Local energies of the spin-½ XXZ sawtooth chain

Each cell n ∈ ℤ has spins aₙ and bₙ of length ½ (ħ = 1), and

H = Σₙ [aˣₙbˣₙ + aʸₙbʸₙ + bˣₙaˣₙ₊₁ + bʸₙaʸₙ₊₁ + 0.25 (aᶻₙbᶻₙ + bᶻₙaᶻₙ₊₁) − 2 (aˣₙaˣₙ₊₁ + aʸₙaʸₙ₊₁) − 0.5 aᶻₙaᶻₙ₊₁].

Bound the ground-state energy per cell, e, by Barta's inequality with Jastrow functions.

Bounds are rounded outwards (lower ones down, upper ones and ⟨H⟩ up). Gaps come from the printed bounds.

Turning every aₙ by π about z leaves no positive off-diagonal element. The ground state is then nonnegative, so for any ψ > 0, e is an average of the local energy Hψ/ψ per cell over configurations, and at least its minimum. A pattern lists the sites in the order a₁, b₁, a₂, … and repeats.

For ψ = 1 the local energy is 0 on ↑↑, −1.25 on ↑↓, −0.625 on ↑↑↑↓, −1.375 on ↑↑↓↑ and −4/3 on ↑↑↓↑↑↓, and a search of all patterns finds nothing lower than −1.375.

For ψ = Πₙ u^(2 (aᶻₙbᶻₙ + bᶻₙaᶻₙ₊₁)) v^(2 aᶻₙaᶻₙ₊₁) w^(2 (aᶻₙbᶻₙ₊₁ + bᶻₙaᶻₙ₊₂)) t^(2 (aᶻₙaᶻₙ₊₂ + bᶻₙbᶻₙ₊₁)), lowering aᶻₙ and raising bᶻₙ multiplies ψ by u^(−2bᶻₙ₋₁ + 2aᶻₙ₊₁) v^(−2aᶻₙ₋₁ − 2aᶻₙ₊₁) w^(−2bᶻₙ₋₂ + 2aᶻₙ₋₁ − 2bᶻₙ₊₁ + 2aᶻₙ₊₂) t^(−2aᶻₙ₋₂ + 2bᶻₙ₋₁ + 2bᶻₙ₊₁ − 2aᶻₙ₊₂); lowering bᶻₙ and raising aᶻₙ₊₁, by u^(−2aᶻₙ + 2bᶻₙ₊₁) v^(2aᶻₙ + 2aᶻₙ₊₂) w^(−2aᶻₙ₋₁ + 2bᶻₙ₋₁ − 2aᶻₙ₊₂ + 2bᶻₙ₊₂) t^(2aᶻₙ₋₁ − 2bᶻₙ₋₁ − 2bᶻₙ₊₁ + 2aᶻₙ₊₃); lowering aᶻₙ and raising aᶻₙ₊₁, by u^(−2bᶻₙ₋₁ + 2bᶻₙ₊₁) v^(−2aᶻₙ₋₁ + 2aᶻₙ₊₂) w^(−2bᶻₙ₋₂ + 2bᶻₙ₋₁ − 2bᶻₙ₊₁ + 2bᶻₙ₊₂) t^(−2aᶻₙ₋₂ + 2aᶻₙ₋₁ − 2aᶻₙ₊₂ + 2aᶻₙ₊₃) (with the values before the move).

pattern | local energy | at u = 17/21, v = 19/23, w = 23/24, t = 24/25
↑↑ | 0 | 0.0000
↑↓ | −0.25 − u²v⁻²w⁴t⁻⁴ | −1.2037
↑↑↑↓ | −0.125 − 0.5v⁻²w² | −0.7979
↑↑↓↑ | 0.125 − v²t⁻⁴ − 0.5v²w²t⁻⁴ | −1.0474
↑↑↑↑↓↓↓↓ | 0.0625 − 0.5u⁻²v⁻²w²t⁴ − 0.25u⁻²t² | −1.1612
↑↑↓↑↓↑↓↑ | −0.5625 − 0.25(w⁴t⁻⁴ + u²v⁻²w² + u²w²t⁻⁴) | −1.2084
↑↑↓↓↑↓↓↑ | 0.125 − 0.25(u⁻²v²t⁻² + v²w⁻²t⁻²) − 0.5(u⁻²v²w²t⁻⁴ + u²v²w⁻²t⁻⁴) | −1.20871
↑↑↓↓↓↑↑↓ | −0.25(u⁻²t⁴ + w⁻²t⁴) − 0.5v⁻²t⁴ | −1.1775

Each piece of the local energy depends on at most eleven consecutive spins, so a configuration is a path through overlapping words, and the lowest is a cycle. The table shows a few, including the lowest from a search of them all, the pattern ↑↑↓↓↑↓↓↑, so e ≥ −1.2088.

A matrix-product state of bond dimension 32 gives e ≤ −1.148. Each row below optimizes one factor for every product of z components of its type and of even degree. Distances count places in the order above. The factors printed above were simplified, so a row of the same type can do better. A gap is the distance to −1.148 as a fraction of |e| ≈ 1.148.

products | factors | e ≥ | gap | some lowest patterns | ⟨H⟩ in ψ | time
pairs, distance ≤ 1 | 2 | −1.375 | 20% | ↑↓↓↓ | −0.99999 | 0.01 s
pairs, distance ≤ 2 | 4 | −1.232 | 7.3% | ↑↑↓↓↓↑, ↑↑↓↑↓↑↑↓, ↑↑↓↓↑↓↑↓↓↑ | −1.087 | 0.02 s
pairs, distance ≤ 3 | 6 | −1.232 | 7.3% | ↑↑↑↓↓↓, ↑↑↓↓↓↑, ↑↑↓↑↓↑↑↓ | −1.088 | 0.02 s
pairs, distance ≤ 4 | 8 | −1.199 | 4.4% | ↑↑↑↑↓↓↓↓, ↑↑↑↓↓↓↓↑, ↑↑↓↑↓↑↓↑ | −1.114 | 0.1 s
pairs, distance ≤ 5 | 10 | −1.198 | 4.4% | ↑↑↑↑↓↓↓↓, ↑↑↑↓↓↓↓↑, ↑↑↓↓↑↓↓↑ | −1.112 | 0.2 s
pairs, distance ≤ 6 | 12 | −1.185 | 3.2% | ↑↓, ↓↑, ↑↑↑↓↓↓↑↓↓↑ | not computed | 1 s
degree ≤ 4, distance ≤ 3 | 8 | −1.228 | 7.0% | ↑↑↓↑↓↑, ↑↑↓↓↓↑, ↑↑↑↑↓↓↓↓ | −1.099 | 0.03 s
degree ≤ 4, distance ≤ 4 | 16 | −1.193 | 3.9% | ↑↑↓↓, ↑↓↓↑, ↑↑↑↑↓↓↓↓ | −1.078 | 0.2 s

So local energies and that state give −1.185 ≤ e ≤ −1.148. The lower bound comes from the optimized factors of the row “pairs, distance ≤ 6”, by a separate certificate that is not printed. For comparison, locally translation-invariant density matrices on eight spins give e ≥ −1.188 (0.2 s).